Error bounds on the kinetic energy of PNO

PNO is linear, in the order P–N–O along z. It has P–N = 1.53 Å and N–O = 1.18 Å. Ĥ is the Coulomb Hamiltonian of 16 electrons (14 more are frozen) in 11 orbitals: 6σ² 7σ² 8σ² 2π⁴ 9σ² 3π⁴ of Hartree–Fock (RHF) in cc-pVDZ, and the lowest 3 of the 4 virtual combinations closest to the STO-3G space. Its rounded integrals define a finite-basis problem, not the continuum one. Energies are in mEh, with totals counted from E(RHF) = −469.950 Eh. The Fock levels are 6σ −1553 (56% on O), 7σ −1123 (57% on N), 8σ −774 (73% on O), 2π −677, 9σ −581 (84% on P), 3π −368 (50% on P), 4π 144 (45% on P) and 10σ 395 (60% on P). Percentages are uncertified weights of orbitals on atoms and, below, of vectors in excitations i → a of the RHF determinant (only the largest are listed).

ψ is the lowest of 2377 ¹A₁ states (in C₂v), and A is the kinetic energy, ½Σp² over the 16 active electrons (in Eh). Operators are projected on these states. Enclose ⟨A⟩ in ψ from the means E, a and standard deviations σ, Δ of Ĥ, A in trial states φ: Ritz vectors in the Hartree–Fock determinant's Krylov spaces. A sharp floor under the second level may be used. Bounds are rounded outwards. Widths are taken from the printed bounds; other table entries, intermediate steps and diagnostics use unrounded values.

As an exception, ratios quoted in the text come from the printed numbers. Bounds on sin θ are rounded up, and the worst-case cos θ down.

The one-electron matrix of A has the rounded eigenvalues 1.44 (×2), 1.83, 2.02 (×2), 2.14, 2.56, 2.95, 3.1 (×2), 4.05. Filling the unrounded ones from either end with 8 pairs gives A₋ = 32.8 ≤ A ≤ A₊ = 43.9. Shell by shell, RHF gives 2×2.714 (6σ) + 2×2.400 (7σ) + 2×2.678 (8σ) + 4×1.858 (2π) + 2×1.976 (9σ) + 4×1.823 (3π) ≈ 34.26. The determinant's Δ² = 4×0.417² (3π → 4π) + 2×0.450² (7σ → 10σ) + 2×0.408² (9σ → 10σ) + 4×0.184² (2π → 4π) + 2×0.183² (8σ → 10σ) + … ≈ 1.28², and its σ² = 457² is 32% 3π² → 4π², 20% 2π² → 4π² and 9.4% 7σ 3π → 4π 10σ. The second ¹A₁ level (90% 3π → 4π), rounded down, is β = 72. A verified Cholesky factorization of Ĥ − β plus a rank-one term proves that only ψ lies below it (this step needs the whole matrix, and is not timed below).

Write ψ = φ cos θ + χ sin θ, with χ ⊥ φ. Any admixture of levels above β adds to the spread of φ's energy, so (Temple, Eckart) tan θ ≤ σ/(β − E), which for Krylov 4 is 99.42/(72 + 142.6): at worst, sin θ = 0.4204 and cos θ = 0.9073. If B ⪰ 0 has mean b in φ, Cauchy–Schwarz gives ⟨B⟩ ≥ ⟨ψ|B|φ⟩²/b ≥ (b cos θ − Δ sin θ)²/b for a positive bracket (Weinhold). Here a = 34.49 and Δ = 1.338. For B = A − 32.8 the bracket is 1.69×0.9073 − 1.338×0.4204 = 0.97, so ⟨A⟩ ≥ 32.8 + 0.97²/1.69 ≈ 33.3. For B = 43.9 − A the bracket is 9.41×0.9073 − 1.338×0.4204 = 7.98, so ⟨A⟩ ≤ 43.9 − 7.98²/9.41 ≈ 37.2.

The same steps for each trial state, with the milliseconds taken to find it, give:
φ | dimension | ms | E | σ | a | Δ | sin θ ≤ | lower | upper
RHF | 1 | <0.1 | 0.0 | 457 | 34.26 | 1.28 | 0.988 | A₋ | A₊
Krylov 2 | 2 | 7 | −115.1 | 241 | 34.40 | 1.25 | 0.790 | A₋ | 41.5
Krylov 4 | 4 | 14 | −142.6 | 99.4 | 34.49 | 1.34 | 0.421 | 33.3 | 37.2
Krylov 6 | 6 | 21 | −146.3 | 45.0 | 34.50 | 1.35 | 0.202 | 33.9 | 35.5
Krylov 8 | 8 | 27 | −147.1 | 21.5 | 34.50 | 1.35 | 0.0978 | 34.22 | 34.85
Krylov 12 | 12 | 39 | −147.3 | 5.57 | 34.49 | 1.35 | 0.0254 | 34.41 | 34.57
Krylov 16 | 16 | 51 | −147.3 | 1.20 | 34.488 | 1.35 | 0.00548 | 34.473 | 34.503
Krylov 24 | 24 | 81 | −147.3 | 0.0414 | 34.4888 | 1.35 | 0.000189 | 34.4882 | 34.4893

The RHF value, 34.25873, is first excluded by Krylov 12, and Krylov 24 proves that correlation in this space raises ⟨A⟩ by 0.2294 to 0.2306 Eh. The width at Krylov 24 is 0.48% of 0.230, the distance from RHF's 34.259 to the uncertified true 34.489.

Diagonalization (uncertified) gives E₀ = −147.34 and ⟨A⟩ = 34.48879, and locates the slack. For some of the trial states, the table compares the bound on sin θ that an exact E₀ would allow with the true value, and then shows what the error χ is made of and how much it changes ⟨A⟩:
φ | E − E₀ | Eckart's √((E − E₀)/(β − E₀)) | true sin θ | χ | unsigned cosine of χ and (A − a)φ | linear term, sin 2θ ⟨χ, Aφ⟩ | ⟨A⟩ − a
Krylov 4 | 4.7 | 0.15 | 0.077 | 62% doubles | 0.077 | −0.016 | −0.0013
Krylov 6 | 1.1 | 0.071 | 0.040 | 67% doubles | 0.14 | −0.015 | −0.012
Krylov 8 | 0.27 | 0.036 | 0.021 | 72% doubles | 0.15 | −0.0087 | −0.0078
Krylov 12 | 0.017 | 0.0089 | 0.0051 | 83% doubles | 0.023 | 0.00031 | 0.00037
Krylov 16 | 0.00081 | 0.0020 | 0.0011 | 50% doubles | 0.36 | 0.0010 | 0.0010

At Krylov 6, the bound on sin θ is 5.0 times the truth: it allows for an error only 219 above E₀, while the root-mean-square excitation is 1120. For Krylov 6, (A − a)φ is 51% singles and χ mainly doubles, and taking the two as parallel overstates the linear term 7.1-fold.

With Krylov 24's sin θ ≤ 0.000189, other observables are bounded too:
observable | range | RHF | a | Δ | lower | upper
dipole moment μ_z, Σqz over all charges q, about the centre of nuclear charge (in D) | [−33, 51.9] | −2.6066 | −1.9059 | 7.45 | −1.9088 | −1.9031
electric field gradient at N, Σq(3z² − r²)/r⁵ over all other charges q, about that nucleus (in a.u.) | [−3.19, 6.34] | −0.3612 | −0.16974 | 1.30 | −0.17023 | −0.16924

Varying P–N, with new orbitals, Krylov 24 gives:
P–N | β − E | σ | sin θ ≤ | range | a | Δ | lower | upper
1.30 Å | 277 | 0.0166 | 6.01×10⁻⁵ | [34.5, 46] | 35.99299 | 1.23 | 35.99284 | 35.99315
1.53 Å | 219 | 0.0414 | 0.000189 | [32.8, 43.9] | 34.4888 | 1.35 | 34.4882 | 34.4893
1.80 Å | 158 | 0.0830 | 0.000526 | [31.7, 42.3] | 33.8315 | 1.41 | 33.8300 | 33.8330
2.10 Å | 95 | 0.294 | 0.00311 | [31.1, 41.4] | 33.732 | 1.40 | 33.722 | 33.741
2.40 Å | 50 | 0.415 | 0.00825 | [30.6, 40.8] | 33.908 | 1.38 | 33.885 | 33.932

So ⟨A⟩ is lower at 2.10 Å than at any other value shown.